A ground-state bootstrap for a spin-½ chain with XX, XZ and Z terms

Each site n ∈ ℤ has a spin ½, with Pauli matrices Xₙ, Yₙ, Zₙ, and

H = Σₙ [XₙXₙ₊₁ − XₙZₙ₊₁ − 0.5 Zₙ].

Without a trial state, bound ⟨XₙZₙ₊₁⟩ and the energy per site, e, in every translation-invariant ground state.

Bounds are rounded outwards (lower ones down, upper ones up). Widths and percentages come from the printed bounds.

A ground state is stationary and no local operator A can lower its energy, so ⟨[H, A]⟩ = 0 and ⟨A†[H, A]⟩ ≥ 0. Here

[H, Xₙ] = 2i(−0.5Yₙ − Xₙ₋₁Yₙ),
[H, Yₙ] = 2i(0.5Xₙ + Xₙ₋₁Xₙ + Xₙ₋₁Zₙ + ZₙXₙ₊₁ − ZₙZₙ₊₁),
[H, Zₙ] = 2i(−Xₙ₋₁Yₙ − YₙXₙ₊₁ + YₙZₙ₊₁).

A semidefinite program over locally translation-invariant density matrices on three spins gives only ⟨XₙZₙ₊₁⟩ ≥ −0.708. Each line adds one equation, or the real part of one inequality, rescaled and with its strings translated to the origin. It was picked for its gain and brevity, from up to 12 violated ones tried at that step. Its value at the previous optimum and the program's new bound follow.
- A = 2X₂ + Z₂ + 2iX₁Y₂: ⟨5X₁ − 6Z₁ + 12X₁X₂ − 19X₁Z₂ − 2Z₁X₂ + 2Z₁Z₂ + 4X₁X₃ − 4X₁Z₃⟩ ≤ −12 (was 13.44), and now ⟨XₙZₙ₊₁⟩ ≥ 0.165.
- A = Y₁: ⟨X₁ + 2X₁X₂ + 2X₁Z₂ + 2Z₁X₂ − 2Z₁Z₂⟩ = 0 (was −0.85), and now ⟨XₙZₙ₊₁⟩ ≥ 0.192.
- A = 2X₁ − Z₁ + iY₁Z₂: ⟨2X₁ + Z₁ − 4X₁X₂ + 12X₁Z₂ − 4Z₁X₂ + 4Z₁Z₂ − 4X₁Z₃⟩ ≥ 4 (was 1.77), and now ⟨XₙZₙ₊₁⟩ ≥ 0.214.
- A = 2X₂ + iX₁Y₂: ⟨2X₁ − 3Z₁ + 2X₁X₂ − 7X₁Z₂⟩ ≤ −4 (was −3.54), and now ⟨XₙZₙ₊₁⟩ ≥ 0.254.

Starting afresh from ⟨XₙZₙ₊₁⟩ ≤ 0.708:
- A = Y₁ − 2iZ₁X₂ + Z₁Y₂: ⟨2X₁ + 8Z₁ − 25X₁X₂ + 6X₁Z₂ − Y₁Y₂ − 8X₁X₃ + 8X₁X₂Z₃ − 2X₁Y₂Y₃ − 2X₁Z₂X₃ + 2X₁Z₂Z₃⟩ ≥ 12 (was 4.24), and now ⟨XₙZₙ₊₁⟩ ≤ 0.695.
- A = X₁Y₂: ⟨2X₁ + 2Z₁ + X₁X₂ − Y₁Y₂ − 2X₁Y₂Y₃ + 2X₁Z₂X₃ − 2X₁Z₂Z₃⟩ = 0 (was 0.63), and now ⟨XₙZₙ₊₁⟩ ≤ 0.683.
- A = 2Z₁X₂ + iZ₁Y₂ + Z₁Z₂: ⟨6X₁ − 9Z₁ + 20X₁X₂ − 2X₁Z₂ − 4Z₁X₂ + 4Z₁Z₂ + 4X₁X₂X₃ − 8X₁X₂Z₃⟩ ≤ −4 (was −2.20), and now ⟨XₙZₙ₊₁⟩ ≤ 0.678.
- A = Y₁: ⟨X₁ + 2X₁X₂ + 2X₁Z₂ + 2Z₁X₂ − 2Z₁Z₂⟩ = 0 (was 0.28), and now ⟨XₙZₙ₊₁⟩ ≤ 0.667.

Starting afresh from e ≤ 1.441:
- A = 2Y₂ − iZ₂ − 2iX₁Z₂: ⟨12X₁ − 8Z₁ + 18X₁X₂ − 17X₁Z₂ + 8X₁X₃ − 8X₁Z₃ + 4X₁X₂X₃ − 4X₁X₂Z₃⟩ ≤ −8 (was 48.50), and now e ≤ 0.218.
- A = Y₁X₂ + Y₁Z₂ − 2Z₁Y₂: ⟨3X₁ + 7Z₁ − 22X₁X₂ + 14X₁Z₂ + 2Z₁X₂ − 2Z₁Z₂ + 16X₁X₃ − 16X₁Z₃⟩ ≥ 0 (was −23.72), and now e ≤ −0.110.
- A = 2Y₂ − 2iX₁X₂ + iZ₁X₂: ⟨6X₁ − 17Z₁ + 16X₁X₂ − 28X₁Z₂ − 8Y₁Y₂ + 4Z₁X₂ + 4Z₁Z₂⟩ ≤ −16 (was 5.19), and now e ≤ −0.184.

The state may be averaged over complex conjugation and over the Pauli strings that commute with H, which settles many equations. With the remaining ones that fit the window (for single strings A within it), and the inequalities of all A on k adjacent spins, the bounds are as follows. Widths are those of e, relative to the estimate |e| ≈ 1.28401 from the trial state below.

spins | k | equations | ⟨XₙZₙ₊₁⟩ | e | width / |e| | time
3 | 2 | 5 | 0.368 to 0.578 | −1.299 to −0.896 | 31% | 0.08 s
4 | 3 | 22 | 0.383 to 0.470 | −1.299 to −1.054 | 19% | 0.6 s
5 | 3 | 92 | 0.388 to 0.435 | −1.28594 to −1.079 | 16% | 2 s
6 | 3 | 376 | 0.388 to 0.426 | −1.28594 to −1.114 | 13% | 34 s

A matrix-product state of bond dimension 8 has ⟨XₙZₙ₊₁⟩ = 0.3893 and proves e ≤ −1.28401. On five spins:

conditions | ⟨XₙZₙ₊₁⟩
equations only | −0.650 to 0.638
equations, k = 1 | 0.206 to 0.638
equations, k = 2 | 0.371 to 0.496
equations, k = 3 | 0.388 to 0.435
e ≤ −1.28401 only | 0.357 to 0.432
equations, k = 3, e ≤ −1.28401 | 0.3892 to 0.3939

The interval from commutators, of width 0.047, is 1.6 times narrower than the one from the trial energy, of width 0.075. On five spins positivity alone gives e ≥ −1.28684, and commutators raise that to −1.28594, closing about 32% of its gap to −1.28401. Without a trial state, the best bounds are 0.388 ≤ ⟨XₙZₙ₊₁⟩ ≤ 0.426 and −1.28594 ≤ e ≤ −1.114. They come from the first table's row for six spins. The programs' certificates are not printed.